Frustrating spins 1/2 and 5/2 on a triangular trapezohedron

Sites 1…6 have spin s = 1/2; sites 7, 8 have spin s = 5/2. H = Σ J Sᵢ·Sⱼ over 12 bonds:
J = 2 on 1–7, 2–8, 3–7, 4–8, 5–7, 6–8
J = −1 on 1–6, 2–3, 4–5
J = x on 1–2, 3–4, 5–6
As x rises from 0, bound the first point x* at which the ground state's total spin changes.

Bounds are rounded outwards (lower ones down, upper ones up), and the intercepts and slopes of the states' lines are rounded up. Percentages come from the printed bounds.

Write H = A + xB. For x ≤ 0, Lieb–Mattis applies to the sublattices {1…6} and {7,8}, of spins 6×1/2 = 3 and 2×5/2 = 5, so S = 2. Let E be the lowest energy with S = 2, and F that of the other 8 sectors. Certified diagonalization (<0.1 s) gives, at x = 0:
S | multiplets | energy ≥ | slope ⟨B⟩ ≤
0 | 20 | −20.703 | −0.274
1 | 50 | −20.909 | −0.033
2 | 62 | −21.276 | 0.340
3 | 63 | −17.514 | 0.538
4 | 57 | −13.243 | 0.383
5 | 42 | −7.594 | 0.618
The 3 sectors left out have energy ≥ −1.404.

Split B into solvable pieces:
  S₁·S₂ ≥ −(1/2)×(1/2 + 1) = −0.75; likewise S₃·S₄ and S₅·S₆
So B ≥ −3×0.75 = −2.25. By Weyl, F ≥ −20.909 − 2.25x while E's state at x = 0 gives E ≤ −21.275 + 0.34x, so x* ≥ 0.366/2.59 ≥ 0.141.

E and F are concave, so they lie above their chords and below their states' lines ⟨A⟩ + x⟨B⟩. The spin holds while one of E's lines is under F's chords, and has changed once one of F's lines is under E's chords. A coarse scan first finds the spin changed at x = 1, so start there.
x = 1: E ≥ −21.024 with line −21.174 + 0.152x, and F ≥ −21.065 (S = 0) with line −20.613 − 0.451x.
  −21.174 + 0.152x minus F's chord is −0.265 at 0 and 0.043 at 1, so x* ≥ 1×0.265/0.308 ≥ 0.860.
  −20.613 − 0.451x minus E's chord is 0.663 at 0 and −0.04 at 1, so x* ≤ 1×0.663/0.703 ≤ 0.944.
x = 0.9: E ≥ −21.04 with line −21.196 + 0.175x, and F ≥ −21.025 (S = 1) with line −20.819 − 0.228x.
  [0, 0.9] is safe: at worst, at 0.9, −21.038 < −21.025.
  −21.196 + 0.175x minus F's chord is −0.0135 at 0.9 and 0.044 at 1, so x* ≥ 0.9 + 0.1×0.0135/0.0575 ≥ 0.923.
  −20.613 − 0.451x minus E's chord is 0.0211 at 0.9 and −0.04 at 1, so x* ≤ 0.9 + 0.1×0.0211/0.0611 ≤ 0.935.
x = 0.94: E ≥ −21.0326 with line −21.1878 + 0.1653x, and F ≥ −21.0382 (S = 0) with line −20.6239 − 0.4406x.
  −21.1878 + 0.1653x minus F's chord is −0.01403 at 0.9 and 0.005782 at 0.94, so x* ≥ 0.9 + 0.04×0.01403/0.019812 ≥ 0.9283.
  −20.6239 − 0.4406x minus E's chord is 0.01956 at 0.9 and −0.005464 at 0.94, so x* ≤ 0.9 + 0.04×0.01956/0.025024 ≤ 0.9313.
x = 0.93: E ≥ −21.0342 with line −21.19 + 0.1676x, and F ≥ −21.0338 (S = 0) with line −20.6256 − 0.4388x.
  [0.9, 0.93] is safe: at worst, at 0.93, −21.0341 < −21.0338.
  −21.19 + 0.1676x minus F's chord is −0.000332 at 0.93 and 0.005744 at 0.94, so x* ≥ 0.93 + 0.01×0.000332/0.006076 ≥ 0.9305.
  −20.6256 − 0.4388x minus E's chord is 0.000516 at 0.93 and −0.005472 at 0.94, so x* ≤ 0.93 + 0.01×0.000516/0.005988 ≤ 0.9309.

So 0.9305 ≤ x* ≤ 0.9309. The width is 0.043% of the lower end, and Weyl's bound reached 15% of that end. To first order in x, S = 0 would cross at (−20.703 + 21.276)/(0.34 + 0.274) ≈ 0.933. Classical spins start to cant near 1.00. Further diagonalization finds a ground state with S = 0 at x = 0.933, 1, 1.5, 2, 3, 5 and 10.